A four-state model of the occupation of π₃ in thiirene, bounded by hand

Thiirene, C₂H₂S, is the planar ring S–CH–CH, numbered 1 to 3 in that order. The ring atoms lie on a circle in the yz plane, with z pointing from its centre to S1 and numbers increasing from +z towards +y, and outside bonds are radial. Its bonds, and their symmetric copies, are S1–C2 = 1.82, C2–C3 = 1.31 and C–H = 1.09 Å. Take the Coulomb Hamiltonian Ĥ of 4 π electrons (26 more are frozen) in 3 orbitals: π₁² π₂² of Hartree–Fock (RHF) in cc-pVDZ, and the virtual π combination closest to the STO-3G space. A is the occupation of π₃, the number of electrons in that orbital.

Keep only the RHF determinant Φ and the normalized parts π₁ π₂ → π₃² of ĤΦ, π₁² → π₃² of ĤΦ and π₂² → π₃² of ĤΦ. In that order, rounding defines a finite model. With rows separated by semicolons, the energy above Φ's, in 0.01 Eh, is
H = [0, 10, 9, 5; 10, 97, −18, −26; 9, −18, 99, 10; 5, −26, 10, 80],
and A = 0.1B, with
B = [0, 0, 0, 0; 0, 20, 0, 0; 0, 0, 20, 0; 0, 0, 0, 20].
Enclose ⟨B⟩ in the lowest eigenvector ψ of H, whose eigenvalue is E₀. Bounds are rounded outwards.

The bounds on s² and 2sΔ, and the second proof's energy U, are rounded up before they are used. Widths and the percentage come from the printed numbers.

Without its first row and column, H has Gershgorin discs that start at 97 − 18 − 26 = 53, 99 − 18 − 10 = 71 and 80 − 26 − 10 = 44. By interlacing, its second eigenvalue is at least β = 44. The discs of B give 0 ≤ B ≤ 20. A trial vector with mean energy U and variance σ² is within an angle of ψ whose sine s obeys s² ≤ σ²/(σ² + (β − U)²). If B has mean b and variance Δ² in it, splitting ψ along and across it gives b − 2sΔ − s²(b − 0) ≤ ⟨B⟩ ≤ b + 2sΔ + s²(20 − b).

Φ itself has U = b = 0, σ² = 10² + 9² + 5² = 206 and Δ² = 0. So s² ≤ 206/(206 + 44²) ≈ 0.0962, 2sΔ ≤ 0, and ⟨B⟩ lies in [0.0, 2.0].

First-order perturbation theory gives (1, −10/97, −9/99, −5/80), and 20 times that rounds to v = (20, −2, −2, −1). Then v·v = 409, Hv = (−43, 68, 8, 52) and Bv = (0, −40, −40, −20), so U = −1064/409 ≈ −2.6015, σ² = 9241/409 − U² ≈ 15.827, b = 180/409 ≈ 0.440 and Δ² = 3600/409 − b² ≈ 8.608. So s² ≤ 15.827/(15.827 + 46.601²) ≈ 0.00724, 2sΔ ≤ 0.500, and ⟨B⟩ lies in [−0.1, 1.1].

Correcting each entry but the first by its residual over H_ii − U gives (20, −2 − 62.8/99.6, −2 − 2.8/101.6, −1 − 49.4/82.6), and 5 times that rounds to v = (100, −13, −10, −8). Then v·v = 10333, Hv = (−260, 127, 64, 98) and Bv = (0, −260, −200, −160), so U = −29075/10333 ≈ −2.81380, σ² = 97429/10333 − U² ≈ 1.5114, b = 6660/10333 ≈ 0.645 and Δ² = 133200/10333 − b² ≈ 12.48. So s² ≤ 1.5114/(1.5114 + 46.814²) ≈ 0.000690, 2sΔ ≤ 0.186, and ⟨B⟩ lies in [0.45, 0.85].

A second proof needs no gap. If H + λB − L is positive, its mean in ψ gives λ⟨B⟩ ≥ L − E₀ ≥ L − U, with U = −2.813 from the last v. Each L is just under the lowest eigenvalue of H + λB, found numerically, at the best of 12 round λ of each sign. For λ = 0.5 and L = −2.497 that matrix is [2.497, 10, 9, 5; 10, 109.497, −18, −26; 9, −18, 111.497, 10; 5, −26, 10, 92.497]. Eliminating from the last row up, exactly but shown rounded, leaves [2.2267, 11.4055, 8.4594; 11.4055, 102.1887, −15.1891; 8.4594, −15.1891, 110.4159], then [1.5786, 12.5692; 12.5692, 100.0992], and finally 1.5786 − 12.5692²/100.0992 ≈ 0.0003. All pivots are positive, so ⟨B⟩ ≥ (−2.497 + 2.813)/0.5 = 0.632.

For λ = −0.2 and L = −2.999 that matrix is [2.999, 10, 9, 5; 10, 95.999, −18, −26; 9, −18, 97.999, 10; 5, −26, 10, 78.999]. Eliminating from the last row up, exactly but shown rounded, leaves [2.6825, 11.6456, 8.3671; 11.6456, 87.4419, −14.7088; 8.3671, −14.7088, 96.7332], then [1.9588, 12.9179; 12.9179, 85.2054], and finally 1.9588 − 12.9179²/85.2054 ≈ 0.0004. All pivots are positive, so ⟨B⟩ ≤ (−2.999 + 2.813)/(−0.2) = 0.93.

The second proof's interval is 1.3 times narrower than the first proof's best. Together they put ⟨B⟩ in [0.632, 0.85], and this model's ⟨A⟩ in [0.0632, 0.085]. Diagonalization (uncertified) gives E₀ = −2.836, a second eigenvalue of 62.7 against β = 44, and ⟨B⟩ = 0.770, of whose size the width is 28%. With all ¹A₁ states of these orbitals, ⟨A⟩ would be 0.08; the bounds cover neither the truncation nor the rounding.